Ground-state bootstrap of a soft mode with two components

On the whole of ℝ², with ħ = 1, H = ½(p_x² + p_y²) + V and
  V = 0.5(x² + y²) − 0.5(x² + y²)² + x²y² + 0.25(x² + y²)³ − 0.5xy.
Bound the ground energy E₀ on both sides.

Bounds, including derived ones, are rounded outwards (lower ones down, upper ones up). Widths and growth factors come from the printed numbers, and keep two significant digits.

Expanded, V = 0.25x⁶ + 0.75x⁴y² + 0.75x²y⁴ + 0.25y⁶ − 0.5x⁴ − 0.5y⁴ + 0.5x² − 0.5xy + 0.5y². The ground state is invariant under (x, y) → (−x, −y) and (x, y) → (y, x). The partial derivatives of V are
  V_x = 1.5x⁵ + 3x³y² + 1.5xy⁴ − 2x³ + x − 0.5y
  V_y = 1.5x⁴y + 3x²y³ + 1.5y⁵ − 2y³ − 0.5x + y
Stationarity, ⟨[H, O]⟩ = 0, gives
  O = xp_x: ⟨p_x²⟩ = 1.5⟨x⁶⟩ + 3⟨x⁴y²⟩ + 1.5⟨x²y⁴⟩ − 2⟨x⁴⟩ + ⟨x²⟩ − 0.5⟨xy⟩
So E₀ = ⟨ε⟩, with ε = x⁶ + 3x⁴y² + 3x²y⁴ + y⁶ − 1.5x⁴ − 1.5y⁴ + x² − xy + y².

Every state has ⟨O†O⟩ ≥ 0, and the ground state also has ⟨O†[H, O]⟩ ≥ 0, as O cannot lower its energy. For O = ∂_x + W, with a polynomial W, these are ⟨P⟩ ≥ 0 and ⟨N⟩ ≥ 0, where
  P = xV_x + W² − W_x, N = ½V_xx − 2WV_x + 0.5|∇W|², and likewise in the other variables.

From below:
  O = ∂_x + x − 0.23y + 0.16x³ + 0.04x²y + 0.52xy² + 0.08y³: P₁ = 1.5256x⁶ + 0.0128x⁵y + 3.168x⁴y² + 0.0672x³y³ + 1.7768x²y⁴ + 0.0832xy⁵ + 0.0064y⁶ − 1.68x⁴ + 0.0064x³y + 1.0216x²y² − 0.0792xy³ − 0.0368y⁴ + 1.52x² − 1.04xy − 0.4671y² − 1
  O = ∂_y − 0.23x + y + 0.08x³ + 0.52x²y + 0.04xy² + 0.16y³: P₂ = 0.0064x⁶ + 0.0832x⁵y + 1.7768x⁴y² + 0.0672x³y³ + 3.168x²y⁴ + 0.0128xy⁵ + 1.5256y⁶ − 0.0368x⁴ − 0.0792x³y + 1.0216x²y² + 0.0064xy³ − 1.68y⁴ − 0.4671x² − 1.04xy + 1.52y² − 1
  ε − 0.5P₁ − 0.5P₂ = 0.234x⁶ − 0.048x⁵y + 0.5276x⁴y² − 0.0672x³y³ + 0.5276x²y⁴ − 0.048xy⁵ + 0.234y⁶ − 0.6416x⁴ + 0.0364x³y − 1.0216x²y² + 0.0364xy³ − 0.6416y⁴ + 0.47355x² + 0.04xy + 0.47355y² + 1
This equals 1 + vᵀGv, where the positive pivots of G's Gaussian elimination show that it is a sum of squares:
  v = (y³, xy², x²y, x³, y, x), G = [0.234, −0.024, 0.16, 0.012, −0.3208, −0.02; −0.024, 0.2076, −0.0456, 0.16, 0.0382, −0.26; 0.16, −0.0456, 0.2076, −0.024, −0.2508, 0.03; 0.012, 0.16, −0.024, 0.234, −0.0118, −0.3208; −0.3208, 0.0382, −0.2508, −0.0118, 0.47355, 0.02; −0.02, −0.26, 0.03, −0.3208, 0.02, 0.47355], pivots ≈ 0.23, 0.21, 0.094, 0.11, 0.024, 0.015
Hence E₀ ≥ 1.

From above:
  O = ∂_x + 2.9x − 0.1y: N₃ = −8.7x⁶ + 0.3x⁵y − 17.4x⁴y² + 0.6x³y³ − 8.7x²y⁴ + 0.3xy⁵ + 15.35x⁴ − 0.4x³y + 4.5x²y² + 0.75y⁴ − 8.8x² + 3.1xy − 0.1y² + 4.71
  O = ∂_y − 0.1x + 2.9y: N₄ = 0.3x⁵y − 8.7x⁴y² + 0.6x³y³ − 17.4x²y⁴ + 0.3xy⁵ − 8.7y⁶ + 0.75x⁴ + 4.5x²y² − 0.4xy³ + 15.35y⁴ − 0.1x² + 3.1xy − 8.8y² + 4.71
  −ε − 0.16N₃ − 0.16N₄ = 0.392x⁶ − 0.096x⁵y + 1.176x⁴y² − 0.192x³y³ + 1.176x²y⁴ − 0.096xy⁵ + 0.392y⁶ − 1.076x⁴ + 0.064x³y − 1.44x²y² + 0.064xy³ − 1.076y⁴ + 0.424x² + 0.008xy + 0.424y² − 1.5072
This equals −2.02 + Σ vᵀGv:
  v = (y², x², 1), G = [0.186, 0.184, −0.2995; 0.184, 0.186, −0.2995; −0.2995, −0.2995, 0.5128], pivots ≈ 0.19, 0.0040, 0.028
  v = (y³, xy², x²y, x³, y, x), G = [0.392, −0.048, 0.2798, 0.0149, −0.631, −0.0132; −0.048, 0.6164, −0.1109, 0.2798, 0.0452, −0.452; 0.2798, −0.1109, 0.6164, −0.048, −0.452, 0.0452; 0.0149, 0.2798, −0.048, 0.392, −0.0132, −0.631; −0.631, 0.0452, −0.452, −0.0132, 1.023, 0.004; −0.0132, −0.452, 0.0452, −0.631, 0.004, 1.023], pivots ≈ 0.39, 0.61, 0.41, 0.26, 0.0031, 0.0031
Hence E₀ ≤ 2.02.

Give weight 1 to x and y and weight 3 to each momentum. Both conditions, for all O up to a total weight, and stationarity, for products of two such O, form a semidefinite program in the moments. Its least and greatest ⟨H⟩ bound E₀, and its duals are checked exactly. The width between the bounds is relative to the zero-point energy, E₀ − min V ≈ 1.13.

constraints | free moments | lower | upper | width | seconds
⟨V⟩ with position moments only | 9 | −0.0001 | none | — | 0.03
weight 3, without ⟨O†[H, O]⟩ ≥ 0 | 9 | 1.025 | none | — | 0.03
weight 3 (12 operators) | 12 | 1.025 | 1.688 | 0.59 | 0.07
weight 4 (21 operators) | 21 | 1.089 | 1.190 | 0.089 | 0.1
weight 5 (33 operators) | 31 | 1.1248 | 1.1329 | 0.0072 | 0.2
weight 6 (51 operators) | 42 | 1.12643 | 1.12691 | 4.2×10⁻⁴ | 0.4
weight 7 (75 operators) | 57 | 1.12655187 | 1.12655294 | 9.5×10⁻⁷ | 1
weight 8 (105 operators) | 75 | 1.12655215 | 1.12655217 | 1.8×10⁻⁸ | 2

Trial states give E₀ ≤ 1.157 (Hartree product) and E₀ ≤ 1.12655216 (44 oscillator states a variable). The bootstrap's upper bound passes the first at weight 5.

With constraints left out at weight 6, each bound's distance from the opposite end of the best interval, [1.12655215, 1.12655216], grows by the factor in brackets:

restriction | lower | upper
momenta appear in no product | 1.114 (×100) | 1.606 (×1300)
no product of two momenta | 1.12634 (×1.7) | 1.12703 (×1.3)
no O above weight 3 mixes variables | 1.1197 (×56) | 1.270 (×400)
⟨O†O⟩ only without momenta | 0.954 (×1400) | 1.208 (×230)
⟨O†O⟩ only to weight 5 | 1.12617 (×3.1) | 1.1288 (×6.3)

The same constraints bound other means. The further columns are uncertified.

mean of | certified at weight 6 | a loose optimum at weight 3, without ⟨O†[H, O]⟩ ≥ 0 | Hartree product state
x² | [0.34594, 0.34627] | 0.3654 | 0.33
xy | [0.02955, 0.02985] | 0.026 | 0 within 10⁻⁴
x⁴ | [0.32619, 0.32682] | 0.4126 | 0.29
p_x² | [0.76085, 0.76119] | 0.70 | 0.78

The loose optimum has ⟨x⁴⟩/⟨x²⟩² = 3.09, while the true ratio is in [2.720, 2.731]. The covariance of x and y is in [0.02955, 0.02985], so they are correlated. O = x + y − 0.06x³ − 0.12x²y − 0.12xy² − 0.06y³ has zero mean, ⟨O[H, O]⟩ ≤ 0.8072 and ⟨O²⟩ ≥ 0.6167, so E₁ − E₀ ≤ 1.309 (diagonalization gives 1.307).